A strict-correlation bound on the ground state of five electrons hopping on 9 sites of a face-centred cubic lattice

A finite lattice model has five spin-polarized electrons, at most one per site. With coordinates in units of 1/√2, the sites are A (2,1,0), B (3,2,0), C (2,0,1), D (0,2,1), E (2,2,1), F (2,1,2), G (1,2,2), H (3,2,2), J (2,2,3). The Coulomb pair energy 36/r is rounded to w = 36, 25, 21, 18, 16 at squared distances r² = 1, 2, 3, 4, 5. A uniform field, adding 2 per unit of the first coordinate, gives the rounded site energies v = A 4, B 6, C 4, D 0, E 4, F 4, G 2, H 6, J 4. With n_i counting the particles on site i, the Hamiltonian is Ĥ = T + Σ v_i n_i + W, where W is the total repulsion and T hops with amplitude −t = −10 along the bonds AB, AC, AE, BE, CF, DG, EF, EG, EH, FG, FH, FJ, GJ, HJ. E₀ is its lowest eigenvalue.

Bounds are rounded outwards (lower ones down, upper ones up). Gaps come from the printed numbers.

The pair energies are
   B  C  D  E  F  G  H  J
A 36 36 21 36 25 21 21 16
B    21 16 36 21 18 25 16
C       18 25 36 21 21 18
D          25 21 36 16 18
E             36 36 36 25
F                36 36 36
G                   25 36
H                      36

Upper bounds. Without hopping, the best configuration (list of occupied sites) is BCDHJ, with repulsion 21 + 16 + 25 + 16 + 18 + 21 + 18 + 16 + 18 + 36 = 205 and site energy 20, so E₀ ≤ 225. A trial vector from diagonalizing 126 states gives E₀ ≤ 190.67, with ⟨n⟩ = A 0.25, B 0.79, C 0.86, D 0.95, E 0.24, F 0.19, G 0.20, H 0.70, J 0.81 (rounding makes them total 4.99). Gaps are relative to the 34.33 that hopping gains.

Lower bounds. For any potential u, Ĥ = (T + Σ (v_i + u_i) n_i) + (W − Σ u_i n_i). The first part describes free fermions, and is at least the sum of its lowest filled levels, which are rounded down here. The second is classical, and is at least its minimum over the 126 configurations.
1. Take u = 0. The filled levels sum to −32.10 − 12.85 − 5.58 − 0.95 + 9.05 = −42.43. The classical minimum is 205, at BCDHJ. So E₀ ≥ 162.57 (gap 82%).
2. Take u = −v, which leaves bare hopping. The filled levels sum to −36.03 − 17.01 − 7.62 − 5.14 + 5.05 = −60.75. The classical minimum is 205 + 20 = 225, at BCDHJ. So E₀ ≥ 164.25 (gap 77%).
3. Take the mean field of the trial occupations, Σ_{j≠i} w_ij ⟨n_j⟩, rounded and shifted: u = (49, 13, 13, 0, 66, 68, 58, 32, 18). The filled levels sum to −2.05 + 7.25 + 13.64 + 16.49 + 39.48 = 74.81. The classical minimum is 308 − 273 = 35, at AEFGH. So E₀ ≥ 109.81 (gap 236%).
4. Maximize over u, which is Kohn–Sham theory with the strictly correlated functional, and round: u = (23, 7, 17, 0, 39, 41, 29, 26, 17). The filled levels sum to −6.45 − 0.46 + 6.90 + 16.46 + 32.20 = 48.65. The classical minimum is 226 − 88 = 138, at ABDFJ (tied with ABFGH, ACDHJ, BCDEJ, BCDGH and BCDHJ). So E₀ ≥ 186.65 (gap 12%).

Before u is rounded, mixtures of the free ground states and of the classical minima share one density, A 0.34, B 0.86, C 0.80, D 0.94, E 0.34, F 0.20, G 0.21, H 0.51, J 0.79 (uncertified; rounding makes them total 4.99). The determinant of the filled levels is itself a trial state, with energy at most 193.2. The gap of 4.02 has two sources: the trial vector lies 1.14 above step 4's sum of levels and 2.88 above its classical minimum. Eight of the vector's likeliest configurations are
configuration | repulsion W | Σu | W − Σu above its minimum | probability
BCDHJ | 205 | 67 | 0 | 0.328
BCDEJ | 218 | 80 | 0 | 0.108
BCDGH | 217 | 79 | 0 | 0.078
ACDHJ | 221 | 83 | 0 | 0.077
BCDFJ | 221 | 82 | 1 | 0.068
ABDHJ | 221 | 73 | 10 | 0.049
CDEHJ | 238 | 99 | 1 | 0.035
BCDFH | 231 | 91 | 2 | 0.021

Changing the hopping, with u optimized anew and each gap relative to that hopping's gain:
t | E₀ ≥, with u = 0 | E₀ ≥, best u | E₀ ≤ | gap
1 | 214.7 | 224.321 | 224.464 | 27%
2 | 209.4 | 222.29 | 222.87 | 27%
8 | 174.5 | 196.86 | 200.39 | 14%
10 | 162.5 | 186.65 | 190.67 | 12%
20 | 102.2 | 131.16 | 136.76 | 6.3%
80 | −262.1 | −226.41 | −218.67 | 1.7%